Proving the ground-state spin of a seven-site cluster with 11 bonds as a hopping varies

The seven sites have one orbital each, and the 11 bonds are 1–2–3–4–5, 1–4, 2–6, 2–7, 3–5, 3–6, 4–6 and 4–7. The Hamiltonian is H = −t Σ hᵢⱼ + U Σ nᵢ↑nᵢ↓, where hᵢⱼ = Σσ (c†ᵢσ cⱼσ + h.c.) hops along a bond. Here t = −1 and U = 6, so energies are in units of |t|.

Let H(λ) be this Hamiltonian with the hopping on 3–4 multiplied by λ. E(S) is the finite model's lowest energy with eight electrons and total spin S. Which spin is lowest at each point of 1 ≤ λ ≤ 2?

Lower bounds are rounded down, intervals where the spin is proved are rounded inwards, and those that contain a crossing outwards. Percentages come from the printed intervals.

Values on a grid prove nothing in between, but each E is a minimum of functions linear in λ, and so is concave. It therefore lies above the chord through any two lower bounds, between their points, and below the straight line ⟨H(λ)⟩ of any one trial state, whose slope is that state's hopping energy on the scaled bonds per unit λ. The lower bounds below come from verified Cholesky factorizations (the numbers of multiplets are 490 for S = 0 and 588 for S = 1; 0.9 s in all), and the lines from the lowest state at each point, rounded upwards.

λ | E(0) ≥ | line above E(0) | E(1) ≥ | line above E(1) | other spins ≥
1 | 0.6129 | 1.3645 − 0.7514λ | 0.6607 | 1.5343 − 0.8734λ | 1.0845
1.3 | 0.3665 | 1.5209 − 0.8879λ | 0.3756 | 1.6995 − 1.0182λ | 0.8640
1.38 | 0.2941 | 1.5647 − 0.9206λ | 0.2929 | 1.74 − 1.0485λ | 0.7966
1.5 | 0.1809 | 1.6314 − 0.9669λ | 0.1646 | 1.7981 − 1.0889λ | 0.6892
2 | −0.3450 | 1.9125 − 1.1286λ | −0.4138 | 2.0179 − 1.2158λ | 0.1730

The lines above E(1) from λ = 1.5 and 2 meet at λ ≈ 1.7321, at a height of −0.0880. The nearest rival chord, under E(0), is at −0.0632 there and clears both ends too, so S = 1 on that whole interval. Between λ = 1.3 and 1.38, the chord under E(1) minus the line 1.5209 − 0.8879λ above E(0) goes from 0.00897 to −0.002698, which gives S = 0 from 1.3 up to 1.361. Between λ = 1.38 and 1.3, the chord under E(0) minus the line 1.74 − 1.0485λ above E(1) goes from 0.00103 to −0.01045, which gives S = 1 from 1.38 down to 1.3729. The points were chosen one at a time, each near the middle of a long stretch that was still open. Using every interval's chords and the lines from its two ends, they decide this much:

point added | proved | share of the range left open
1 and 2 | S = 0 on (1, 1.14); S = 1 on (1.74, 2) | 60%
1.5 | S = 0 on (1, 1.19); S = 1 on (1.43, 2) | 24%
1.3 | S = 0 on (1, 1.35); S = 1 on (1.4, 2) | 5.0%
1.38 | S = 0 on (1, 1.3678); S = 1 on (1.3729, 2) | 0.51%

The singlet and the triplet cross somewhere in 1.3678 ≤ λ ≤ 1.3729. At λ = 1.38 their lines' slopes are −0.9206 and −1.0485, so raising λ favours the triplet.